Stability against breakup of charges (+2, −2, +3, −3) of masses (5, 1.5, 1, 1)

Four point charges move in continuous three-dimensional space, with H = Σ pᵢ²/2mᵢ + Σᵢ<ⱼ qᵢqⱼ/rᵢⱼ and ħ = 1. Particles 1 to 4 have charges +2, −2, +3, −3 and masses 5, 1.5, 1, 1. E is the bottom of the spectrum, at zero total momentum. Labels such as 12 name groups of particles. Is there a bound state, and by how much?

All bounds are rounded outwards (lower ones down, upper ones up), with T and the required −V rounded up. Percentages come from the printed numbers and, except the first trial function's, are rounded down.

By the HVZ theorem the continuum starts at the lowest breakup into two fragments. A trial energy proves binding only against lower bounds on those. A fragment with no attraction counts as 0, and a pair with attraction −g/r and ν = 1/mᵢ + 1/mⱼ has −g²/(2ν). Triples are bounded below by a verified local energy (Barta) or by their pairs. Upper bounds come from Gaussians or from their own breakups. Rounded outwards:
12: g = 4, ν = 13/15, energy [−9.2308, −9.2307]
14: g = 6, ν = 1.2, energy −15
23: g = 6, ν = 5/3, energy −10.8
34: g = 9, ν = 2, energy −20.25
123: [−10.8209, −10.8000], not shown to be below its pair 23
124: [−15.0208, −15.0000], not shown to be below its pair 14
134: [−21.2871, −21.2158], at least 4.7% below its pair 34
234: [−20.2888, −20.2500], not shown to be below its pair 34

The breakups are:
fragments | their charges | energy
12 + 34 | 0, 0 | [−29.4808, −29.4807]
14 + 23 | −1, +1 | −25.8
134 + 2 | +2, −2 | [−21.2871, −21.2158]
234 + 1 | −2, +2 | [−20.2888, −20.2500]
124 + 3 | −3, +3 | [−15.0208, −15.0000]
123 + 4 | +3, −3 | [−10.8209, −10.8000]
13 + 24 | +5, −5 | 0
The lowest is 12 + 34.

A first trial function is exp(−Σ aᵢⱼrᵢⱼ²), with a₁₂ = 6.0, a₁₄ = 0.048, a₂₃ = 0.025, a₃₄ = 5.7 and the rest zero. Its kinetic energy is (3/2)Σaν ≈ (3/2)(6.0 × 13/15 + 0.048 × 1.2 + 0.025 × 5/3 + 5.7 × 2) ≈ 25.05. Each ⟨1/r⟩ is √(8/(πΩ)), where Ω is the pair's resistance in a network of conductances aᵢⱼ: Ω₁₂ = 0.1662, Ω₁₃ = 13.79, Ω₁₄ = 13.74, Ω₂₃ = 13.85, Ω₂₄ = 13.79, Ω₃₄ = 0.1749. The potential energy is −4 × 3.914 + 6 × 0.4297 − 6 × 0.4305 − 6 × 0.4288 + 6 × 0.4297 − 9 × 3.816 ≈ −50.00. The total, about −24.95, is 15% short of −29.4808.

Sums of such Gaussians, with every aᵢⱼ locally optimized as a random search adds terms, under a growing cap on their widths, give in ball arithmetic the upper bounds U. Margins are relative, and rounded down.
Gaussians | U | margin below −29.4808 | seconds
1 | −24.98 | −15.3% | 0.06
3 | −28.53 | −3.23% | 0.2
8 | −29.38 | −0.342% | 0.7
20 | −29.4716 | −0.0313% | 1.3
60 | −29.8809 | 1.35% | 2.8
200 | −29.9114 | 1.46% | 12

U first passes −29.4808 with 60 Gaussians. The system is bound, by at least 0.430. A separate splitting of H into triples gives E ≥ −33.284, so the binding energy is at most 3.81.

In the last trial state (⟨1/r⟩ is rounded so as to raise the energy, and ⟨r⟩ is uncertified):
pairs | qᵢqⱼ | ⟨1/r⟩ | ⟨r⟩ | ⟨r⟩ of the pair alone
12 | −4 | 3.8738 | 0.398 | 0.325
13 | +6 | 1.9913 | 0.697 | –
14 | −6 | 2.9356 | 0.616 | 0.300
23 | −6 | 2.3403 | 0.692 | 0.417
24 | +6 | 1.8850 | 0.735 | –
34 | −9 | 3.9920 | 0.387 | 0.333
Its potential energy is thus V ≤ −59.820, and its kinetic energy is found to be T ≤ 11.868/m₁ + 9.1136/m₂ + 9.8305/m₃ + 11.632/m₄. For other masses the same state, best dilated, gives E ≤ −V²/(4T). That proves binding if it's below each breakup whose fragments don't have opposite charges, since a 1/r tail binds any that do. For example:
change | T | E ≤ | those breakups ≥ | verdict
m₁ × 0.8 | 30.506 | −29.325 | −28.978 (12 + 34) | bound
m₁ × 1.25 | 29.438 | −30.389 | −29.928 (12 + 34) | bound
m₂ × 0.8 | 31.431 | −28.462 | −27.992 (12 + 34) | bound
m₂ × 1.25 | 28.697 | −31.174 | −31.160 (12 + 34) | bound
m₃ × 0.8 | 32.370 | −27.636 | −27.231 (12 + 34) | bound
m₃ × 1.25 | 27.946 | −32.012 | −31.731 (12 + 34) | bound
m₄ × 0.8 | 32.820 | −27.258 | −27.231 (12 + 34) | bound
m₄ × 1.25 | 27.586 | −32.429 | −31.731 (12 + 34) | bound
At the original masses it's enough that −V ≥ 59.392 > √(4 × 29.912 × 29.4808). The repulsions add up to at most 23.26 and can only raise thresholds, so they could all be 1.8% stronger.

Suppose that only one level of the trial state's symmetry lay below ρ = −29.4808, which isn't proved. With the state's variance of 37.6 and ρ − U ≥ 0.430, Temple's inequality would give E ≥ −29.9114 − 37.6/0.430 ≥ −117.4, no better than −33.284. A further calculation, which weights the residual by the inverse kinetic energy (Lehmann and Goerisch), would give −30.112. Without the hypothesis, this shows only that some level lies between that value and ρ.